Effective mass along ∇z from the ground state's density, in a hexagonal lattice with space group P6₃/mcm

In the infinite continuum, H = −∇² + (∇²√ρ)/√ρ has ground state √ρ, where

ρ = 1 − 0.25 C₁ + 0.25 C₂
C₁ = cos x + cos y + cos(x − y)
C₂ = [sin(2x − y) − sin(x − 2y) − sin(x + y)] sin z

The coordinates are the phases of the reciprocal basis vectors, in which ∇² = ∂x² + ∂x∂y + ∂y² + 0.25∂z². For small k along ∇z the lowest band is φ|k|². Bound φ = m/m*, which is also a mean-field condensate's superfluid fraction at this density.

Bounds are rounded outwards (lower ones down, upper ones up). Percentages come from the printed numbers.

For periodic u, the state √ρ exp(iκ(z + u)) has energy κ²J, where J = ⟨ρ|∇(z + u)|²⟩ is a mean over the cell. The best u is exact to order κ², so φ = min J/0.25. Subdividing the cell proves 0.24 ≤ ρ ≤ 1.71, so φ ≥ 0.24. By Cauchy–Schwarz, any conserved current also gives a lower bound. A uniform one gives φ ≥ 1/⟨1/ρ⟩ ≥ 0.79, and straight streamlines (Leggett) the mean of each line's harmonic mean, φ ≥ 0.94. At fixed z, ρ averages to 1, so no u(z) improves on φ ≤ 1.

Any u has a residual r = ∇·ρ∇(z + u), and correcting it would lower J by exactly ⟨r (−∇·ρ∇)⁻¹ r⟩. Replacing ρ there by its extremes puts the minimum between J − R/0.24 and J − R/1.71, where R = ⟨r (−∇²)⁻¹ r⟩. These six waves are needed, with −∇²f = tf:

wave | t | mean square
f₁ = [sin(2x − y) − sin(x − 2y) − sin(x + y)] cos z | 3.25 | 3/4
f₂ = sin 2z | 1 | 1/2
f₃ = [cos(2x − y) + cos(x − 2y) + cos(x + y)] sin 2z | 4 | 3/4
f₄ = [sin(3x − 2y) + sin(3x − y) − sin(2x − 3y) − sin(2x + y) − sin(x − 3y) − sin(x + 2y)] cos z | 7.25 | 3/2
f₅ = [cos 3x + cos 3y + cos(3x − 3y)] sin 2z | 10 | 3/4
f₆ = [cos(4x − 2y) + cos(2x − 4y) + cos(2x + 2y)] sin 2z | 13 | 3/4

∇z·∇C₁ = 0 and ∇z·∇C₂ = 0.25 f₁. So u = 0 has r = 0.0625 f₁ and R = 0.0625²×(3/4)/3.25 ≈ 0.00090144, giving 0.9849 ≤ φ ≤ 0.9979. Next vary u in f₁.

−∇·(C₁∇f₁) = (19/8) f₄
−∇·(C₂∇f₁) = (3/8) f₂ − f₃ + (5/2) f₅ − (13/8) f₆

With coefficient c₁, J = 0.25 − 0.09375 c₁ + 2.4375 c₁². Near its minimum, u = 0.019 f₁ has J ≈ 0.249099 and
r = 0.00075 f₁ − 0.00178125 f₂ + 0.00475 f₃ + 0.01128125 f₄ − 0.011875 f₅ + 0.00771875 f₆.
Then R ≈ 4.63×10⁻⁵ (its largest parts being 57% from f₄, 23% from f₅ and 9.1% from f₃), so 0.99562 ≤ φ ≤ 0.99629. The best u has the symmetry of ∇z·∇ρ, and all such waves up to a cutoff give:

symmetrized waves in u | J/0.25 ≤ | φ ≥ | φ ≤ | width/(1 − φ) | time
3 with t ≤ 3.25 | 0.99639 | 0.99562 | 0.99629 | 17% | 0.6 ms
7 with t ≤ 5 | 0.99637 | 0.99566 | 0.99628 | 16% | 0.4 ms
17 with t ≤ 10 | 0.99620 | 0.99606 | 0.99618 | 3.1% | 0.5 ms
38 with t ≤ 19 | 0.996161 | 0.996138 | 0.996158 | 0.52% | 0.7 ms
84 with t ≤ 32 | 0.9961546 | 0.9961524 | 0.9961543 | 0.049% | 1 ms
185 with t ≤ 55.25 | 0.99615393 | 0.99615378 | 0.99615391 | 0.0034% | 4 ms
408 with t ≤ 96.25 | 0.99615388 | 0.99615387 | 0.99615388 | 0.00026% | 10 ms

So 1.00386096 ≤ m*/m ≤ 1.00386098. Second order in ρ − 1 gives 1 − 0.00090144/0.25, which is provably too high, by about 6.2% of 1 − φ. Along ∇x, φ lies in [0.91892, 0.91894], so that direction is heavier.

Changing the modulation gives:

ρ | second order | certified φ
1 − 0.125 C₁ + 0.125 C₂ | 0.99910 | [0.99908, 0.99909]
1 + 0.25 C₂ | 0.99639 | [0.99630, 0.99631]
1 − 0.25 C₁ | 1 | 1